Contact forces on a line: energy bounds for AAAABBB with masses 1 : 1

Particles on a continuous line, at zero total momentum, have H = Σpᵢ²/2mᵢ − Σgᵢⱼ δ(xᵢ − xⱼ), with ħ = 1, masses m_A = 1 and m_B = 1, and couplings g_AA = −1, g_AB = 3 and g_BB = 1. Like particles are bosons. Bound the bottom E of the spectrum of AAAABBB, and test its stability.

Bounds given as decimals are rounded outwards (lower ones down, upper ones up), and decimal values of ε down. Percentages come from the printed numbers.

Pairs. If the kinetic energy is shared out as Σaᵢⱼpᵢⱼ², with pᵢⱼ conjugate to xᵢ − xⱼ, each attractive pair contributes at least −g²/4a. With μ the reduced mass, the naive a = 1/(12μ) drops the pairs' overall motion, and Hall and Post's a = (mᵢ + mⱼ)/(2μΣm) does not. Their optimized version also mixes spectators' momenta into each pᵢⱼ (particles are numbered alphabetically). Percentages are gaps to the best upper bound, relative to its size.
The attractive pairs AB and BB get a = (1/6, 1/6) and E ≥ 12 × (−27/2) + 3 × (−3/2) = −333/2 (308%), or a = (2/7, 2/7) and E ≥ 12 × (−63/8) + 3 × (−7/8) = −777/8 (138%). With p₁₅ = (p₁ − p₅)/2 − (17/158)(p₂ + p₃ + p₄) − (5/158)(p₆ + p₇) and p₅₆ = (p₅ − p₆)/2, the shares can be a = (0.4513, 0.1386), rounded down, and E ≥ −65.24 (60%).

Orderings. Cut space into the orderings of the particles, and split each contact's g into shares y and y′ for the two orderings that meet there. In one ordering, give the particles numbers u that step up by y from left to right. Completing the squares |∂ᵢΨ + 2mᵢuᵢΨ|², with Σmu shifted to 0, absorbs those shares and leaves the energy ε = −2[Σmu² − (Σmu)²/Σm], so E ≥ min ε. One choice is y = g/2. Another is Barta's, 2mᵢuᵢ = −∂ᵢ ln ψ for ψ = exp(−Σκᵢⱼ|xᵢ − xⱼ|) with κ = μg, and then ε is ψ's local energy. Mirror images are counted together.
Here κ = −1/2 (AA), 3/2 (AB) and 1/2 (BB).
ordering | ε for y = g/2 | 2mu from ψ | its ε
AAAABBB | −62/7 | −3, −4, −5, −6, 5, 6, 7 | −98
AAABABB | −328/7 | −3, −4, −5, 2, −3, 6, 7 | −74
AAABBAB | −262/7 | −3, −4, −5, 2, 3, 0, 7 | −56
AAABBBA | −152/7 | −3, −4, −5, 2, 3, 4, 3 | −44
AABAABB | −244/7 | −3, −4, −1, −2, −3, 6, 7 | −62
AABABAB | −678/7 | −3, −4, −1, −2, 3, 0, 7 | −44
AABABBA | −72 | −3, −4, −1, −2, 3, 4, 3 | −32
AABBAAB | −222/7 | −3, −4, −1, 0, 1, 0, 7 | −38
AABBABA | −482/7 | −3, −4, −1, 0, 1, 4, 3 | −26
AABBBAA | −26 | −3, −4, −1, 0, 1, 4, 3 | −26
ABAAABB | −152/7 | −3, −4, −1, −2, −3, 6, 7 | −62
ABAABAB | −474/7 | −3, −4, −1, −2, 3, 0, 7 | −44
ABAABBA | −332/7 | −3, −4, −1, −2, 3, 4, 3 | −32
ABABAAB | −542/7 | −3, −4, −1, 0, 1, 0, 7 | −38
ABABABA | −126 | −3, −4, −1, 0, 1, 4, 3 | −26
ABBAAAB | −152/7 | −3, −4, −3, 2, 1, 0, 7 | −44
BAAAABB | −52/7 | −7, 0, −1, −2, −3, 6, 7 | −74
BAAABAB | −262/7 | −7, 0, −1, −2, 3, 0, 7 | −56
BAABAAB | −38 | −7, 0, −1, 0, 1, 0, 7 | −50
Halving is limited by ABABABA, where u = (0, 3/2, 3, 9/2, 6, 15/2, 9) and E ≥ −2[819/4 − (63/2)²/7] = −126 (209%). Barta's choice is limited by AAAABBB, and gives E ≥ −98 (140%).

Best shares. Maximizing min ε, with y + y′ ≥ g at each contact, is a convex problem, whose solution is rounded here. The last column compares its multipliers with the orderings' probabilities in the best one-term trial state, each rounded so that they add up to 1.
ordering | y | ε | probability
AAAABBB | −0.5, −0.5, −0.5, 3.6, 0.5, 0.5 | −41.98 | 0.037 / 0.020
AAABABB | −0.5, −0.5, 2.25, −0.6, 2.7, 0.5 | −42.06 | 0.046 / 0.030
AAABBAB | −0.5, −0.5, 2.57, 0.5, 0.3, 1.94 | −42.16 | 0.056 / 0.042
AAABBBA | −0.5, −0.5, 2.87, 0.5, 0.5, 1.06 | −42.09 | 0.066 / 0.067
AABAABB | −0.5, 1.08, 0.75, −0.5, 3, 0.5 | −42.03 | 0.050 / 0.040
AABABAB | −0.5, 1.28, 0.43, 1.52, 0, 2.14 | −41.98 | 0.061 / 0.056
AABABBA | −0.5, 1.5, 0.13, 1.92, 0.5, 0.86 | −42.12 | 0.075 / 0.089
AABBAAB | −0.5, 1.56, 0.5, 1.48, −0.5, 2.39 | −42.04 | 0.063 / 0.063
AABBABA | −0.5, 1.77, 0.5, 1.08, 1, 0.61 | −42.04 | 0.079 / 0.099
AABBBAA | −0.5, 2, 0.5, 0.5, 2, −0.5 | −42.00 | 0.039 / 0.048
ABAAABB | 0.05, 1.92, −0.5, −0.5, 3.21, 0.5 | −42.03 | 0.046 / 0.041
ABAABAB | 0.15, 1.72, −0.5, 1.84, −0.21, 2.3 | −42.15 | 0.058 / 0.058
ABAABBA | 0.3, 1.5, −0.5, 2.24, 0.5, 0.7 | −42.08 | 0.073 / 0.091
ABABAAB | 0.3, 1.44, 0.49, 1.16, −0.5, 2.55 | −42.01 | 0.061 / 0.064
ABABABA | 0.45, 1.23, 0.76, 0.76, 1.23, 0.45 | −41.97 | 0.039 / 0.051
ABBAAAB | 0.57, 0.5, 2.51, −0.5, −0.5, 2.7 | −42.01 | 0.055 / 0.058
BAAAABB | 2.95, −0.5, −0.5, −0.5, 3.39, 0.5 | −42.18 | 0.032 / 0.026
BAAABAB | 2.85, −0.5, −0.5, 2.11, −0.39, 2.43 | −41.98 | 0.042 / 0.037
BAABAAB | 2.7, −0.5, 0.89, 0.89, −0.5, 2.7 | −41.97 | 0.022 / 0.020
So E ≥ −42.18, and with six decimals in y, E ≥ −42.05 (3.0%, 0.2 s).

Upper bounds. The state exp(−Σ c × gap between neighbours) is continuous if each rate c depends only on the two groups that the gap separates, and an ordering then has weight Π1/c, as does its mirror image.
Barta's ψ has c = 3 (A|AAABBB), 7 (B|AAAABB), 7 (AA|AABBB), 7 (AB|AAABB), 13 (BB|AAAAB), 12 (AAA|ABBB), 8 (AAB|AABB), 10 (ABB|AAAB) and 18 (BBB|AAAA), and the weighted mean of its ε gives E ≤ −38.54. Rates (4, 6.3, 7.9, 7.7, 11, 12, 9, 10, 15) give −40.43, and a sum of six such terms gives −40.81 (9.3 s).

Result. The same method bounds the fragments, whose energies are the break-up thresholds. For the whole cluster, −42.05 ≤ E ≤ −40.81. The thresholds obey E(AAABBB) ≥ −32.24, E(AABBB) + E(AA) ≥ −21.71, E(AAAABB) ≥ −21.18 and E(AAABB) + E(AB) ≥ −18.91, and the rest are no lower than the last, so AAAABBB is stable by at least 8.5.